N-representability conditions beyond T1 and T2: 5 electrons in 5 orbitals of BeN at 2.95 Å

BeN, with its nuclei 2.95 Å apart along z. We keep 5 electrons in 5 localized ROHF/cc-pVDZ orbitals of the doublet, and freeze the other 6. Filled in the mean field: 1 = s(Be), 2 = px(N). Half filled: 3 = py(N). Empty: 4 = px(Be), 5 = pz(N).

H = Σ h_pq E_pq + ½ Σ (pq|rs)(E_pq E_rs − δ_qr E_ps), where E_pq = a_p†a_q + b_p†b_q, and a and b annihilate up and down electrons. Our bounds are for this finite model, defined by these rounded integrals, with h_pq = h_qp, (pq|rs) = (qp|rs) = (rs|pq) and all others zero. All energies are in millihartree.
h11 = −1221, h22 = −2086, h33 = −2108, h44 = −1022, h55 = −2114, h15 = 170, h24 = 48
(11|11) = 340, (11|22) = 187, (11|33) = 187, (11|44) = 339, (11|55) = 200, (22|22) = 677, (22|33) = 619, (22|44) = 170, (22|55) = 625, (33|33) = 701, (33|44) = 168, (33|55) = 636, (44|44) = 365, (44|55) = 179, (55|55) = 715
(12|12) = 1, (13|13) = 1, (14|14) = 71, (15|15) = 17, (23|23) = 35, (24|24) = 2, (25|25) = 35, (35|35) = 36, (45|45) = 3
(11|15) = 25, (11|24) = 5, (22|15) = −67, (22|24) = −30, (33|15) = −69, (33|24) = −26, (44|15) = 30, (44|24) = 7, (55|15) = −78, (55|24) = −26
(12|14) = 4, (12|25) = −5, (12|45) = 1, (13|35) = −5, (14|25) = −1, (14|45) = 14, (15|24) = 5, (23|34) = −2, (25|45) = −2

We want a narrow window on the energy E of the lowest doublet. What should we reach for if even the three-index conditions T1 and T2 aren't enough? The variational 2-RDM (two-electron reduced density matrix) lower bound, or bootstrap, is a semidefinite program. Its unknowns are the one- and two-body moments (expectation values), and it minimizes ⟨H⟩ under conditions that the true state meets. The moments that it finds, the minimizer, need not be those of any state. They can be taken real, and averaged over spin rotations and the changes of orbitals' signs that leave H unchanged. For an open shell, averaging over rotations makes the program smaller but the bound weaker. We start with the sum rules ⟨N⟩ = 5, ⟨E_pq N⟩ = 5⟨E_pq⟩ and ⟨S²⟩ = ¾, and with ⟨O†O⟩ ≥ 0 for every O that removes two electrons (the P condition), adds two (Q) or moves one (G). Once we have added the three-index conditions, we set a target for the gap. At each step we try several further conditions, and keep the cheapest that meets the target, or else the cheapest that gains at least half as much as the best.

For orbital 1, say, n1 = E11, q1 = n1 − 1, S1 is its spin, and s1 projects on single occupation. A configuration lists the number of electrons in each orbital. The upper bound comes from a trial state, here the lowest doublet eigenvector, at −5452.196. Its main configurations, with their weights rounded down, are 11111 86.8%, 21110 7.1%, 22100 3.1%, 12101 1.6%, 01112 0.56%, 20102 0.46%. Numbers are computed in floating point unless they are called proved. Proved bounds are rounded outwards. Unproved energies and gains can be off by 1 in their last digit, as we round them so that they add up. Working uses the printed numbers, an expectation value given without working uses the unrounded moments, and a 0 may be a small number rounded.

P, Q and G give −5486.372, which leaves a gap of 34.176. We show a few of the moments, rounded, in units of 10⁻³. We mostly pick ones that differ a lot from the trial state's, or that a test below depends on.
moment | meaning | trial state | minimizer
q1 | excess electrons in s(Be) | 101 | 429
q4 | excess electrons in px(Be) | −52 | −413
s1 | s(Be) singly occupied | 885 | 497
s4 | px(Be) singly occupied | 945 | 535
S3·S4 | spin correlation of py(N) and px(Be) | −393 | −384
E41² | a pair from s(Be) to px(Be) | −13 | −194
E53² | a pair from py(N) to pz(N) | 0 | −17
Against the trial state, the minimizer changes the terms of H that move no electrons by −32.52. Among the others, it saves most on moving a pair from s(Be) to px(Be) (−12.82).

Erdahl's T1 condition is ⟨O†O + OO†⟩ ≥ 0 for any sum O of products of three annihilators. The three-body terms cancel. T2 is like T1, but for products of a creator followed by two annihilators. The negative eigenvalues of the whole T1 matrix, over spin orbitals, add up to −1022 in those units, with most weight on products of the orbitals 145 (22%), 134 (16%), 124 (14%) and 155 (6%). Those of T2 add up to −3885, led by 1†15 (8%), 4†34 (8%), 4†24 (7%) and 1†12 (6%).

To find the numbered tests, we scan thousands of simple inequalities at the minimizer, and pick a few that it breaks, favouring short ones with a large estimated gain.

(1) Let T = S1 + S4, the spin of s(Be) and px(Be), and R = S − T. They must couple to spin ½, so T·S = ½(S² + T² − R²) is 0 if T² = 0, and otherwise has these ranges: T² = ¾, −¼ to ¾; T² = 2, −½ to 1. So T² + 3 T·S ≥ 0.
⟨T²⟩ = ⟨¾ s1 + ¾ s4 + 2 S1·S4⟩ = ¾(497) + ¾(535) + 2(127) = 1028
⟨T·R⟩ = ⟨S1·S2 + S1·S3 + S1·S5 + S2·S4 + S3·S4 + S4·S5⟩ = −295 + (−256) + (−356) + (−332) + (−384) + (−249) = −1872
With T·S = T² + T·R, ⟨T² + 3 T·S⟩ = ⟨4 T² + 3 T·R⟩ = 4(1028) + 3(−1872) = −1504, which is impossible. The trial state gives 435.

(2) The spin of px(Be) can't pair fully with px(N), py(N) and pz(N) at once. They have spin j ≤ 3/2, and its product with a spin ½ is at least −(j + 1)/2. So S4·(S2 + S3 + S5) ≥ −(5/4) s4.
⟨(5/4) s4 + S2·S4 + S3·S4 + S4·S5⟩ = (5/4)(535) + (−332) + (−384) + (−249) ≈ −296, which is impossible. The trial state gives 19.4.

T2′ extends T2 by letting each of its two squares add its own single annihilators, on any of the same orbitals, to O.
Adding all of T1, which costs 875, leaves 19.355. Adding all of T2′ as well, which costs 10455, leaves 1.177.

Step 1. Together they give −5453.373, which leaves a gap of 1.177. We set a target of 0.1. The unit is now 10⁻⁴.
moment | meaning | trial state | minimizer
q4 | excess electrons in px(Be) | −516 | −1605
s1 | s(Be) singly occupied | 8850 | 7809
s4 | px(Be) singly occupied | 9452 | 8258
S1·S5 | spin correlation of s(Be) and pz(N) | −3762 | −3491
E41² | a pair from s(Be) to px(Be) | −133 | −602
Against the trial state, the minimizer changes the terms of H that move no electrons by −0.98. Among the others, it saves most on moving a pair from s(Be) to px(Be) (−3.33), then a pair from px(N) to pz(N) (−2.28), then two electrons from s(Be) and px(N) to px(Be) and pz(N) (−1.40).

(3) The spin of s(Be) can't pair fully with px(N), py(N) and pz(N) at once. They have spin j ≤ 3/2. So S1·(S2 + S3 + S5) ≥ −(5/4) s1.
⟨(5/4) s1 + S1·S2 + S1·S3 + S1·S5⟩ = (5/4)(7809) + (−3106) + (−3300) + (−3491) ≈ −136, which is impossible. The trial state gives 43. Mixing in 136/179 ≈ 76% of the trial state would repair it, so alone it can close at most that much of the gap.

(4) While px(Be) holds one electron, the other orbitals have spin 0 or 1, to make ½ in all. Then S4·S = ½(S² + S4² − (S − S4)²) is ¾ or −¼. So S4·S ≥ −¼ s4.
⟨S4·S⟩ = ⟨¾ s4 + S1·S4 + S2·S4 + S3·S4 + S4·S5⟩ = ¾(8258) + 1894 + (−3667) + (−3635) + (−3075) = −2289.5
⟨¼ s4 + S4·S⟩ = ¼(8258) + (−2289.5) = −225, which is impossible. The trial state gives 1.5.

We can ask that a few orbitals have a positive reduced density matrix, with only the electron numbers and spins that the other orbitals can complete. Its higher moments are new unknowns, shared with any other condition on those orbitals. Three-positivity is ⟨O†O⟩ ≥ 0 for every O with terms of degree one and three, with the three-body moments as new unknowns.
A condition's cost is its number of Lagrange multipliers: one for an equation or inequality, and r(r + 1)/2 for each spin block with r rows, which makes 1000 for P, Q and G. Its least eigenvalue is that of its matrix at the current minimizer, in the moments' units, with a row for each distinct product of operators. Its gain is the rise in the bound when we add it and solve again. A density matrix has a row for each allowed state. Higher moments are chosen to make the least eigenvalue as large as possible, even where kept conditions share them.
To search for good orbitals for a type and size of condition, we find its least eigenvalue on up to 20 sets, and try those where it is lowest. Other candidates may just take the orbitals of a numbered test.
condition | cost | least eigenvalue | gain
(3) alone | 1 | – | 0.232
(4) for every choice of orbitals | 5 | – | 0.826
density matrix of {1,4,5} | 103 | −1.7 | 0.273
density matrix of {1,2,3,5} | 750 | −11 | 0.943
density matrix of {1,2,4,5} | 750 | −0.99 | 0.565
density matrix of {2,3,4,5} | 750 | −9.6 | 0.798
density matrices of all triples | 1030 | −1.7 | 0.309
three-positivity on {1,2,3,5} | 5732 | −31 | 0.456
We keep (4) for every choice of orbitals, and the gap falls to 0.351.

Step 2.
moment | meaning | trial state | minimizer
s4 | px(Be) singly occupied | 9452 | 9310
S2·S4 | spin correlation of px(N) and px(Be) | −4047 | −4248
S3·S4 | spin correlation of py(N) and px(Be) | −3933 | −3649
E42 | an electron from px(N) to px(Be) | 1770 | 1930
E51E42 | electrons from s(Be) to pz(N) and from px(N) to px(Be) | −2490 | −3094

The Brillouin conditions are ⟨[H, E_pq]⟩ = 0, which holds in any eigenstate.
condition | cost | least eigenvalue | gain
Brillouin conditions | 10 | – | 0.000
density matrix of {1,4,5} | 103 | −0.78 | 0.093
density matrix of {1,2,3,5} | 750 | −0.36 | 0.117
density matrix of {1,2,4,5} | 750 | −0.62 | 0.287
density matrix of {1,3,4,5} | 750 | −0.43 | 0.115
three-positivity on {1,2,4,5} | 5732 | −7.2 | 0.261
We keep the density matrix of {1,2,4,5}, and the gap falls to 0.064.

These two additions cost 755, and meet the target. Leaving out each addition in turn would lose 0.548 and 0.287. With our additions but without T2′, the gap would be 0.135. For the member of the multiplet with Sz = S, which S₊ annihilates, instead of the average over rotations, P, Q, G, T1 and T2′ alone would leave 0.090.

For the conditions that we kept, the Lagrange multipliers write H as a constant plus terms with nonnegative expectation values (a sum-of-squares certificate, too long to print). Rounding them and the trial state, checking in exact arithmetic and rounding the result outwards proves −5452.260 ≤ E ≤ −5452.196.
Evaluating the certificate in the trial state shows where the remaining gap is, rounded so as to add up: 0.023 in all of T1, 0.024 in all of T2′, 0.016 in (4) for every choice of orbitals and 0.001 in the density matrix of {1,2,4,5}. The other conditions have under 0.001 each.